The transverse-field Ising model on a ring of 11 with third-neighbour bonds, at Γ = 0.5

With Pauli matrices on 11 sites, H = C − Γ Σ Xᵢ and C = Σ J ZᵢZⱼ over 22 bonds:
J = 2 on 1–2, 1–11, 2–3, 3–4, 4–5, 5–6, 6–7, 7–8, 8–9, 9–10, 10–11
J = −1 on 1–4, 1–9, 2–5, 2–10, 3–6, 3–11, 4–7, 5–8, 6–9, 7–10, 8–11
Bound the lowest energy E₀.

Bounds are rounded outwards (lower ones down, upper ones up), and the values g(b) are rounded down before they are summed. Errors come from the printed bounds.

C is least, −17, in 44 configurations, such as {1,3,4,6,9} down, which frustrates 3–4, 3–11, 4–7, 7–8, 10–11. So −17 − 11×0.5 = −22.5 ≤ E₀ ≤ −17. Give each site half of its bonds' energy, of size at most ½Σ|J|. Xᵢ anticommutes with that, so E₀ ≥ −11×√(0.5² + 3²) ≥ −33.456. That ignores frustration. Sharing out only 0.1C, and bounding the rest by C's minimum, E₀ ≥ −0.9×17 − 11×√(0.5² + 0.3²) ≥ −21.715.

No off-diagonal element is positive, so E₀ ≥ min Hψ/ψ over configurations, for any ψ > 0 (Barta). Take ψ = r^(C/2) with r = 0.65. If flipping site i raises C by 2bᵢ, then Hψ/ψ = Σ g(bᵢ) with g(b) = −b/2 − 0.5×0.65ᵇ, which is at least −3.038 at b = 6, −2.09 at 4, −1.212 at 2, −0.5 at 0, −0.184 at −2, −0.802 at −4, −3.63 at −6. The worst configuration at each value of C:
C | configurations | down spins of the worst | Hψ/ψ
−17 | 44 | {1,3,4,6,9} | 5g(6) + 2g(2) + 4g(0) ≥ −19.614
−13 | 110 | {1,2,4,7,9} | 3g(6) + 2g(4) + 2g(2) + 2g(0) + 2g(−2) ≥ −17.086
−9 | 154 | {1,4,7} | g(6) + 2g(4) + 6g(2) + 2g(−4) ≥ −16.094
−5 | 440 | {1,2,4,7} | 2g(6) + g(4) + 3g(2) + 2g(0) + g(−2) + g(−4) + g(−6) ≥ −17.418
−1 | 440 | {1,2,4,6,7} | g(6) + 2g(4) + 2g(2) + 2g(0) + 2g(−2) + 2g(−6) ≥ −18.27
3 | 286 | {1,2,3,5,7} | 2g(4) + 2g(2) + 2g(0) + 2g(−2) + 2g(−4) + g(−6) ≥ −13.206
7 | 330 | {1,2,3,4,7} | g(4) + 2g(2) + 4g(0) + g(−4) + 3g(−6) ≥ −18.206
11 | 156 | {1,2,6,7} | 2g(2) + 2g(0) + 4g(−2) + 3g(−6) ≥ −15.05
15 | 88 | {1,2,3,7,8} | 2g(0) + 6g(−2) + 3g(−6) ≥ −12.994
So Barta's bound is E₀ ≥ −19.614.

The eigenvector certifies −18.98766 ≤ E₀ ≤ −18.98765. It has mean X ≈ 0.42, and weight ≈ 0.94 on the 44 minima of C. Optimized Barta and Rayleigh bounds, with sizes counted after symmetry, and errors from that upper end relative to the 1.98765 that it gains below −17:
  log ψ ∝ C (1 parameter): −19.591 (30%) and −18.734 (13%)
  a weight per bond (2 parameters): −19.420 (22%) and −18.855 (6.7%)
  + ZᵢZⱼ at distance 2 (5 parameters): −19.054 (3.3%) and −18.970 (0.89%)
  + any function of each bᵢ (8 parameters): −19.010 (1.1%) and −18.9846 (0.15%)
Minimizing ⟨H⟩ subject only to ⟨O†O⟩ ≥ 0 needs no enumeration. It gives −24.084 (256%; 16 moments) with O spanned by 1 and single Paulis, −20.170 (59%; 36 moments) with bond ZZ too and −19.111 (6.2%; 232 moments, 0.5 s) with all bond strings.

The two simple lower bounds at other fields, each retuned, with wC shared out among the sites and the rest bounded by C's minimum:
Γ | w | anticommutation ≥ | r | Barta ≥ | E₀ ≤
0.25 | 0.05 | −19.36 | 0.58 | −18.22 | −17.90
1 | 0.2 | −26.43 | 0.725 | −22.78 | −21.62
3 | 0.6 | −45.29 | 0.8568 | −39.34 | −37.53
10 | 1 | −114.85 | 0.951 | −112.08 | −111.37